The hyperfine ground state of a quantum dot with 64 nuclei

A spin 1/2, S₁, has H = Σ A S₁·I (model values, MHz) with 4 × ⁷¹Ga (I = 3/2, A = 10), 4 × ⁷⁵As (I = 3/2, A = 6), 6 × ¹¹⁵In (I = 9/2, A = 4) and 50 × ²⁷Al (I = 5/2, A = 2). Bound the lowest energy E₀.

Bounds are rounded outwards (lower ones down, upper ones up), term by term in the sums for δ and for the coupled state. Errors come from the printed bounds.

E₀ is at least the sum of the minima of H's parts, and for spins a ≤ b a dot product lies between −a(b+1) and ab. Nucleus by nucleus, E₀ ≥ −4×10×(1/2)×(3/2 + 1) − 4×6×(1/2)×(3/2 + 1) − 6×4×(1/2)×(9/2 + 1) − 50×2×(1/2)×(5/2 + 1) = −321.

Call the groups' total spins S₂ to S₅. A star of bonds has no sign problem, so by Perron–Frobenius the ground state has each at its largest size, K = 4×3/2 = 6 for S₂, 4×3/2 = 6 for S₃, 6×9/2 = 27 for S₄ and 50×5/2 = 125 for S₅. Lieb–Mattis gives its total spin, S = |6 + 6 + 27 + 125 − 1/2| = 327/2. The collinear state gives E₀ ≤ −(1/2)×(10×6 + 6×6 + 4×27 + 2×125) = −227, and group by group E₀ ≥ −10×(1/2)×(6 + 1) − 6×(1/2)×(6 + 1) − 4×(1/2)×(27 + 1) − 2×(1/2)×(125 + 1) = −238.

Slice the couplings into nested layers, each with one coupling to a sum of spins S(…):
  4 S₁·S₂ ≥ −4×(1/2)×(6 + 1) = −14
  2 S₁·S(2,3) ≥ −2×(1/2)×(12 + 1) = −13
  2 S₁·S(2,3,4) ≥ −2×(1/2)×(39 + 1) = −40
  2 S₁·S(2,3,4,5) ≥ −2×(1/2)×(164 + 1) = −165
So E₀ ≥ −232.

For spin 1/2 and A > 0 the ground state has every group up and the central spin down, mixed with single flip-flops. Its energy is −ΣAK/2 − δ, where the secular equation reads δ = Σ A²K/(2ΣAK + 2δ − A). Here 2ΣAK = 908 and A²K = 10²×6 = 600, 6²×6 = 216, 4²×27 = 432, 2²×125 = 500. The right side falls with δ, so upper and lower bounds alternate, starting from half the largest A:
  δ ≤ 5 gives δ ≥ 600/908 + 216/912 + 432/914 + 500/916 ≥ 0.66 + 0.236 + 0.472 + 0.545 = 1.913
  δ ≥ 1.913 gives δ ≤ 600/901.826 + 216/905.826 + 432/907.826 + 500/909.826 ≤ 0.666 + 0.239 + 0.476 + 0.55 = 1.931
So E₀ ≥ −(908/4 + 1.931) = −228.931, and E₀ ≤ −228.913.

From above, couple spins of sizes a and b to c (a ⊗ b → c), step by step. In a coupled state Sᵢ acts as gᵢS(X) (projection theorem), with g = 1 at first. Joining X to Y adds the energy G times the product S(X)·S(Y), where G = Σ A gᵢgⱼ over the bonds between them:
  Align S(2,3,4,5) to 164: g = 3/82 for spin 6, 27/164 for spin 27 and 125/164 for spin 125.
  S₁ with S(2,3,4,5), 1/2 ⊗ 164 → 327/2: product (26895.75 − 0.75 − 27060)/2 = −82.5, G = 10×(3/82) + 6×(3/82) + 4×(27/164) + 2×(125/164) = 227/82, energy < −228.38.
So E₀ ≤ −228.38, with S = 327/2.

Diagonalizing 5 states certifies −228.9292 ≤ E₀ ≤ −228.9291 MHz. Measured from the upper end, and relative to the 1.9291 that it gains below the collinear state, the errors are 4773% for nuclei, 470% for groups, 159% for layers, 0.098% for δ's lower bound on E₀ and 28% for the coupled state. At total Sᶻ = 327/2, ⟨Sᶻ⟩ ≈ −0.496 for S₁, 5.999 for S₂, 5.999 for S₃, 26.999 for S₄ and 124.999 for S₅.